A two-dimensional donor in a disc with a magnetic field, a flux line and a Neumann wall: local-energy bounds

In effective atomic units, H = ½(−i∇ + A)² − 1/r acts in the 2D continuum region r < 2, with ∂ψ/∂r = 0 at r = 2. The vector potential A_φ = ½r + 0.25/r describes a uniform field B = 1 and a line of 0.25 flux quanta at the centre. States go as e^(imφ). The wave function is regular at r = 0. Bound E, the lowest level with m = −3, from both sides. Levels are counted within that sector.

Bounds are rounded outwards (lower ones down, upper ones up). Gaps come from the printed numbers.

Here ½(m/r + A_φ)² = 3.78125/r² − 1.375 + 0.125r², so the kinetic energy has angular momentum 11/4.

Put r = 2x and write the radial function as r^(11/4) f(x). On 0 < x < 1,
  Hf = [−2x f″ − 13f′ − (8 + 22x − 8x³)f]/(16x).
The boundary condition is f′(1) = −(11/4)f(1). If f > 0 inside, E lies between the extremes of the local energy e = Hf/f (Barta). For e to stay finite, f needs f′(0) = −(8/13)f(0) (the cusp).

For f = a₀ + a₁x + a₂x² that means 8a₀ + 13a₁ = 0 and 11a₀ + 15a₁ + 19a₂ = 0, so f = 247 − 152x − 23x². Then e = (−1764 + 1764x + 1241x² − 608x³ − 92x⁴)/(1976 − 1216x − 184x²), which is least at x = 0 and greatest at x = 1, so −441/494 ≤ E ≤ 541/576.

Degree 4 allows:
  f = 39 − 24x − 29x² + 28x³ − 6x⁴,
  f′ = −24 − 58x + 84x² − 24x³,
  f″ = −58 + 168x − 72x²,
  16x·Hf = 204x − 668x² + 1182x³ − 760x⁴ − 100x⁵ + 224x⁶ − 48x⁷,
  e = (102 − 334x + 591x² − 380x³ − 50x⁴ + 112x⁵ − 24x⁶)/(312 − 192x − 232x² + 224x³ − 48x⁴).
Expand both polynomials in x^j(1 − x)^(6 − j):
j | numerator | denominator | ratio
0 | 102 | 312 | 0.327
1 | 278 | 1680 | 0.165
2 | 451 | 3488 | 0.129
3 | 684 | 3616 | 0.189
4 | 546 | 1992 | 0.274
5 | 178 | 560 | 0.318
6 | 17 | 64 | 0.266
The denominators are positive, so f has no other zero and e is a weighted mean of the ratios. Rows 2 and 0 prove 0.129 ≤ E ≤ 0.327. Subdivision sharpens that to 0.181 ≤ E ≤ 0.327, with e least near x = 0.38.

Degree 8 does better:
  f = 2184 − 1344x − 1550x² + 935x³ + 656x⁴ − 343x⁵ − 294x⁶ + 241x⁷ − 49x⁸,
  f′ = −1344 − 3100x + 2805x² + 2624x³ − 1715x⁴ − 1764x⁵ + 1687x⁶ − 392x⁷,
  f″ = −3100 + 5610x + 7872x² − 6860x³ − 8820x⁴ + 10122x⁵ − 2744x⁶,
  16x·Hf = 9204x − 5717x² − 5764x³ − 555x⁴ + 16484x⁵ − 24797x⁶ + 20372x⁷ − 7654x⁸ − 1274x⁹ + 1928x¹⁰ − 392x¹¹,
  e = (9204 − 5717x − 5764x² − 555x³ + 16484x⁴ − 24797x⁵ + 20372x⁶ − 7654x⁷ − 1274x⁸ + 1928x⁹ − 392x¹⁰)/(34944 − 21504x − 24800x² + 14960x³ + 10496x⁴ − 5488x⁵ − 4704x⁶ + 3856x⁷ − 784x⁸).
Expand both polynomials in x^j(1 − x)^(10 − j):
j | numerator | denominator | ratio
0 | 9204 | 34944 | 0.263393
1 | 86323 | 327936 | 0.263231
2 | 356963 | 1354144 | 0.263608
3 | 852001 | 3235696 | 0.263313
4 | 1303819 | 4952720 | 0.263253
5 | 1338734 | 5079232 | 0.263570
6 | 933240 | 3541632 | 0.263506
7 | 437587 | 1661824 | 0.263317
8 | 132607 | 503216 | 0.263519
9 | 23415 | 88944 | 0.263256
10 | 1835 | 6976 | 0.263045
Rows 10 and 2, rounded outwards, prove 0.263044 ≤ E ≤ 0.263608. Subdivision sharpens that to 0.263044 ≤ E ≤ 0.263434, with e least at x = 1.

The next level in the sector is Δ ≈ 5.06 higher. Polynomials fitted to flatten e about a numerical solution's energy, checked exactly, give:
degree | lower | upper | gap/Δ | seconds
4 | 0.20 | 0.33 | 0.026 | 0.007
6 | 0.2621 | 0.2645 | 4.7e-4 | 0.009
8 | 0.263296 | 0.263320 | 4.7e-6 | 0.01
10 | 0.26330768 | 0.26330796 | 5.5e-8 | 0.02

At E ≈ 0.2633 the eigenfunction's series begins 1 − 0.615x − 0.710x² + 0.428x³ + 0.305x⁴ − 0.177x⁵, and f/2184 begins 1 − 0.615x − 0.710x² + 0.428x³ + 0.300x⁴ − 0.157x⁵. The printed f of degree 8 has ⟨r⟩ ≈ 1.635, against 1.635 for the eigenfunction (both uncertified). Its bounds are 7.7e-5 Δ apart, while its mean energy agrees with E to 1e-8 Δ.

Local-energy bounds on the same level with ∂ψ/∂r = −σψ at r = 2:
σ | lower | upper
0 | 0.2633 | 0.2634
0.5 | 0.6652 | 0.6653
5 | 1.9750 | 1.9751
∞ (ψ = 0) | 2.6492 | 2.6493